Which solvable potential comes closest to a power plus a logarithm?

In the continuum in three dimensions, H = −∇² + V(r) (ħ = 1, mass ½), with V(r) = r² − 0.2 ln r. With n radial nodes, bound the levels (n = 0, ℓ = 1), (n = 1, ℓ = 0), (n = 0, ℓ = 2) and (n = 2, ℓ = 0) by pointwise comparison with solvable potentials. Errors, in brackets, are relative to the kinetic energy.

Bounds are rounded outwards (lower ones down, upper ones up). Errors and the gap come from the printed numbers.

Let U be V plus the centrifugal term. If U − W ≥ c everywhere, min–max puts each level above c plus W's level, and U − W ≤ c puts it below. Each c is proved in interval arithmetic, for rounded parameters. Only some of the forms tried are listed. On each side the last is the best, leaving aside any that barely improves on a simpler one. Errors are measured from the middle of the node count's interval.

For n = 0, ℓ = 1, U = r² − 0.2 ln r + 2/r², and a validated node count gives 4.9285 < E < 4.9286, with a kinetic energy near 2.45.
- The Coulomb form, W = s(s − 1)/r² − b/r, has the level −b²/(2n + 2s)². With s = 2 and b = 5.62: W = 2/r² − 5.62/r and U − W ≥ 5.903, tightest at r ≈ 1.4. Adding −(5.62/4)² ≈ −1.974 gives E ≥ 3.92 (41%).
- The oscillator form, W = s(s − 1)/r² + b²r², has the level b(4n + 2s + 1). With s = 2 and b = 0.98: W = 2/r² + 0.9604r² and U − W ≥ 0.0073, tightest at r ≈ 1.6. Adding 0.98·5 ≈ 4.9000 gives E ≥ 4.907 (0.88%).
- From below, the search found no gain from moving s away from 2 in the Coulomb and oscillator forms.
- Pseudoharmonic, with s = 2.05 and b = 1: W = 2.1525/r² + r² and U − W ≤ −0.1421, tightest at r ≈ 1.2. Adding 1·5.1 ≈ 5.1000 gives E ≤ 4.958 (1.2%).
The gap is 2.1%. This is how far the two best curves lie from U:
r | 0.62 | 1 | 1.5 | 2 | 2.6
probability inside r | 2% | 14% | 51% | 84% | 98%
oscillator, below | 0.1035 | 0.0323 | 0.0007 | 0.0125 | 0.0693
pseudoharmonic, above | 0.1590 | 0.0104 | 0.0068 | 0.0347 | 0.0716

For n = 1, ℓ = 0, U = r² − 0.2 ln r, and a validated node count gives 6.9290 < E < 6.9291, with a kinetic energy near 3.45.
- Oscillator, with s = 1 and b = 0.986: W = 0.972196r² and U − W ≥ −0.028, tightest at r ≈ 1.9. Adding 0.986·7 ≈ 6.9020 gives E ≥ 6.874 (1.6%).
- Pseudoharmonic, with s = 1.05 and b = 1: W = 0.0525/r² + r² and U − W ≤ −0.035, tightest at r ≈ 0.72. Adding 1·7.1 ≈ 7.100 gives E ≤ 7.07 (4.1%).

For n = 0, ℓ = 2, U = r² − 0.2 ln r + 6/r², and a validated node count gives 6.8889 < E < 6.8890, with a kinetic energy near 3.45.
- Coulomb, with s = 3 and b = 10.3: W = 6/r² − 10.3/r and U − W ≥ 8.836, tightest at r ≈ 1.7. Adding −(10.3/6)² ≈ −2.947 gives E ≥ 5.88 (29%).
- Oscillator, with s = 3 and b = 0.986: W = 6/r² + 0.972196r² and U − W ≥ −0.028, tightest at r ≈ 1.9. Adding 0.986·7 ≈ 6.9020 gives E ≥ 6.874 (0.43%).
- Pseudoharmonic, with s = 3.05 and b = 1: W = 6.2525/r² + r² and U − W ≤ −0.1926, tightest at r ≈ 1.6. Adding 1·7.1 ≈ 7.1000 gives E ≤ 6.908 (0.55%).

For n = 2, ℓ = 0, U = r² − 0.2 ln r, and a validated node count gives 10.8893 < E < 10.8894, with a kinetic energy near 5.45.
- Oscillator, with s = 1 and b = 0.991: W = 0.982081r² and U − W ≥ −0.072, tightest at r ≈ 2.4. Adding 0.991·11 ≈ 10.9010 gives E ≥ 10.829 (1.1%).
- Pseudoharmonic, with s = 1.05 and b = 1: W = 0.0525/r² + r² and U − W ≤ −0.035, tightest at r ≈ 0.72. Adding 1·11.1 ≈ 11.100 gives E ≤ 11.07 (3.3%).

By these comparisons, the step from (n = 0, ℓ = 2) up to (n = 1, ℓ = 0) is between −0.04 and 0.20, which leaves their order open.